The Hartree–Fock weight in SbP, from energy moments

SbP has a bond of 2.20 Å, with z pointing from Sb to P. Ĥ is the Coulomb Hamiltonian of 10 electrons (28 more are frozen) in 8 orbitals: 7σ² 8σ² 9σ² 4π⁴ of Hartree–Fock (RHF) in def2-TZVP (whose core potential replaces a further 28 electrons, not counted in the labels), and the span of their 3 most occupied MP2 natural virtuals. Its rounded integrals define a finite-basis problem, not the continuum one. Energies are in mEh, with totals counted from E(RHF) = −579.994 Eh. The Fock levels are 7σ −818, 8σ −580, 9σ −365, 4π −327, 5π 46 and 10σ 285. Percentages are uncertified weights of vectors in excitations i → a of the RHF determinant (only the largest are listed).

ψ is the lowest of 328 ¹A₁ states (in C₂v), with energy E₀. Bound w = |⟨Φ|ψ⟩|², for the RHF determinant Φ, from its Lanczos coefficients a_k (diagonal) and b_k, which encode its energy moments, and a sharp floor under the second level. Bounds are rounded outwards. Widths are taken from the printed bounds; other table entries, intermediate steps and diagnostics use unrounded values.

As exceptions, (V/D)², the share of the variance and the share of the slack come from the printed numbers.

The second ¹A₁ level (94% 4π → 5π), rounded down, is β = 73. A verified Cholesky factorization of Ĥ − β plus a rank-one term proves that only ψ lies below it (this step needs the whole matrix, and is not timed below). So w is Φ's whole weight below 73. These are the heaviest excitations in ψ, each with the norm V and mean energy D of its part of ĤΦ, and the first-order weight (V/D)² (all uncertified):
excitation | coupling V | energy D | (V/D)² | weight in ψ
4π² → 5π² | 177 | 583 | 0.092 | 0.076
9σ 4π → 5π 10σ | 155 | 822 | 0.036 | 0.016
8σ² → 5π² | 73 | 803 | 0.0083 | 0.0051
7σ 4π → 5π 10σ | 81 | 1148 | 0.0050 | 0.0041
9σ² → 10σ² | 68 | 820 | 0.0069 | 0.0032

Their V² make up 89% of the variance, b₁² = 284.73². With a₁ = 0, Cantelli's inequality gives w ≥ 73²/(73² + 284.73²) ≈ 0.061. Next, a₂ = 1025.30, so the Ritz values are 512.65 ∓ √(512.65² + 284.73²) = −73.76 and 1099.06. As E₀ is below the first, averaging (Ĥ − 1099.06)² in Φ gives w ≤ (284.73² + 1099.06²)/1172.82² ≈ 0.938 (Gauss). For the other side, the pivots of the Lanczos matrix minus β start from d₁ = −73, with d₂ = 1025.30 − 73 + 284.73²/73 = 2062.9. Closing the chain with a* = β + b₂²/d₂ = 73 + 516.79²/2062.9 = 202.5 makes β an eigenvalue, with the levels −169.8, 73 and 1324.5 (Gauss–Radau) and the lowest eigenvector (1, −0.5962, 0.8278). No spectrum with these moments has less weight below β (Chebyshev–Markov–Stieltjes), so w ≥ 1/(1 + 0.5962² + 0.8278²) ≈ 0.490.

Repeating this for 10 steps (0.8 ms to find a_k and b_k), the lowest levels also enclose E₀ (Lehmann, Ritz). The last column uses the uncertified w = 0.8832:
k | a_k | b_k | d_k | a* | E₀ ≥ | E₀ ≤ | w ≥ | w ≤ | width/(1 − w)
1 | 0 | 285 | −73 | −1038 | −1110.6 | 0 | 0.061 | 1 | 8.0
2 | 1025 | 517 | 2063 | 202 | −169.8 | −73.7 | 0.490 | 0.938 | 3.8
3 | 1553 | 707 | 1351 | 443 | −105.0 | −85.5 | 0.763 | 0.910 | 1.3
4 | 1688 | 886 | 1246 | 704 | −94.5 | −88.3 | 0.842 | 0.899 | 0.49
5 | 1649 | 767 | 945 | 695 | −91.9 | −89.6 | 0.867 | 0.892 | 0.21
6 | 1531 | 694 | 836 | 648 | −91.01 | −90.23 | 0.876 | 0.888 | 0.10
7 | 1481 | 782 | 833 | 807 | −90.76 | −90.44 | 0.8800 | 0.8849 | 0.042
8 | 1817 | 772 | 1010 | 664 | −90.64 | −90.52 | 0.8818 | 0.8839 | 0.018
9 | 1517 | 613 | 854 | 513 | −90.593 | −90.558 | 0.88269 | 0.88339 | 0.0060
10 | 1574 | 704 | 1061 | 540 | −90.576 | −90.565 | 0.88303 | 0.88327 | 0.0021

At k = 3, 82% of the slack is in the lower bound, whose spectrum puts 0.17 at 73. The true second level has no weight, and the heaviest excited levels have 0.020 at 152 (93% 4π² → 5π²), 0.014 at 634 (41% 9σ² → 10σ²) and 0.018 at 823 (25% 9σ² → 10σ²), uncertified. Lowering β to −9 or −58 would leave w ≥ 0.521 or 0.121. Knowing E₀ = −90.57 would give Eckart's w ≥ 73/163.57 ≈ 0.446, and Gordon's w ≤ 1/(1 + (90.57/284.73)²) ≈ 0.909, and then [0.817, 0.894] at k = 2, [0.867, 0.888] at k = 3 and [0.8773, 0.8849] at k = 4.

Varying Sb–P, with new orbitals each time:
Sb–P | b₁ | a₂ | b₂ | β | w ≥ (Cantelli) | w at k = 2 | w later | heaviest excitation
1.90 Å | 263 | 1143 | 516 | 155 | 0.257 | [0.724, 0.955] | [0.9251, 0.9277] at k = 6 | 4.5% 4π² → 5π²
2.20 Å | 285 | 1025 | 517 | 73 | 0.061 | [0.490, 0.938] | [0.8800, 0.8849] at k = 7 | 7.6% 4π² → 5π²
2.60 Å | 313 | 912 | 532 | −14 | none | [0.154, 0.913] | [0.7713, 0.7743] at k = 10 | 15% 4π² → 5π²
3.00 Å | 339 | 856 | 560 | −86 | none | [0.009, 0.892] | [0.5548, 0.5595] at k = 11 | 30% 4π² → 5π²
3.50 Å | 370 | 837 | 600 | −158 | none | [0, 0.875] | [0.2731, 0.2764] at k = 12 | 38% 4π² → 5π²

So w falls at each step from 1.90 Å to 3.50 Å.